A sum of squares for two coupled anharmonic coordinates

(a) A particle in two dimensions has H = −∇² + V with V = 4x⁴ + x³y/4 + y⁴/4 (ħ²/2m = 1). E₀ is its lowest energy. Enclose E₀ between a sum of squares and a Gaussian.
(b) As in (a), with V = 4x⁴ + x³y/4 + y⁴/2.

Bounds are rounded outwards (lower ones down, upper ones up). Gaps and percentages come from the rounded numbers as printed.

(a) For any real vector field W, H = ΣAᵢ†Aᵢ + U with Aᵢ = ∂ᵢ + Wᵢ and U = V + div W − |W|². So E₀ ≥ min U.

W = (2x/3, 2y/3) has div W = 4/3 and |W|² = 4x²/9 + 4y²/9, so
  U = 4x⁴ + x³y/4 + y⁴/4 − 4x²/9 − 4y²/9 + 4/3
    = 4(x² + xy/32 − y²/16 − 17/144)² + (15/64)(xy/30 + y² − 29/27)² + (119/240)(xy + 50/1071)² + x²/2 + 9698/9639
and E₀ ≥ 9698/9639 > 1.00.

W = (3x/2, y/2) has div W = 2 and |W|² = 9x²/4 + y²/4, so
  U = 4x⁴ + x³y/4 + y⁴/4 − 9x²/4 − y²/4 + 2
    = 4(x² + xy/32 − y²/32 − 9/32)² + (63/256)(xy/63 + y² − 41/63)² + (31/126)(xy + 19/124)² + 1561/992
and E₀ ≥ 1561/992 > 1.57.

Upper bound. Let ψ² be Gaussian with covariance C = [[α, κ], [κ, β]] and mean 0, so that its kinetic energy is tr C⁻¹/4. Here ⟨V⟩ = 12α² + 3ακ/4 + 3β²/4. With α = 1/4, β = 1/2 and κ = 0, E₀ ≤ (1 + 1/2) + (3/4 + 3/16) = 39/16 < 2.44.

So 1.57 ≤ E₀ ≤ 2.44, a gap of 37% of the zero-point energy. Numerically (uncertified) E₀ ≈ 2.351. On the same scale the lower bounds 1.00 and 1.57 miss it by 57% and 33%, and the upper by 3.8%.

(b) W = (x, y) has div W = 2 and |W|² = x² + y², so
  U = 4x⁴ + x³y/4 + y⁴/2 − x² − y² + 2
    = 4(x² + xy/32 − y²/16 − 1/8)² + (31/64)(xy/62 + y² − 34/31)² + (123/248)(xy + 2/41)² + 111/82
and E₀ ≥ 111/82 > 1.35.

W = (5x/3, 2y/3) has div W = 7/3 and |W|² = 25x²/9 + 4y²/9, so
  U = 4x⁴ + x³y/4 + y⁴/2 − 25x²/9 − 4y²/9 + 7/3
    = 4(x² + xy/32 − y²/16 − 25/72)² + (31/64)(xy/62 + y² − 178/279)² + (123/248)(xy + 4/41)² + 5477/3321
and E₀ ≥ 5477/3321 > 1.64.

W = (3x/2, 3y/4) has div W = 9/4 and |W|² = 9x²/4 + 9y²/16, so
  U = 4x⁴ + x³y/4 + y⁴/2 − 9x²/4 − 9y²/16 + 9/4
    = 4(x² + xy/32 − y²/16 − 9/32)² + (31/64)(xy/62 + y² − 45/62)² + (123/248)(xy + 27/328)² + 35163/20992
and E₀ ≥ 35163/20992 > 1.67.

Upper bound. Here ⟨V⟩ = 12α² + 3ακ/4 + 3β²/2. With α = 1/5, β = 2/5 and κ = 0, E₀ ≤ (5/4 + 5/8) + (12/25 + 6/25) = 519/200 < 2.60.

So 1.67 ≤ E₀ ≤ 2.60, a gap of 37% of the zero-point energy. Numerically (uncertified) E₀ ≈ 2.524. On the same scale the lower bounds 1.35, 1.64 and 1.67 miss it by 47%, 35% and 34%, and the upper by 3.0%.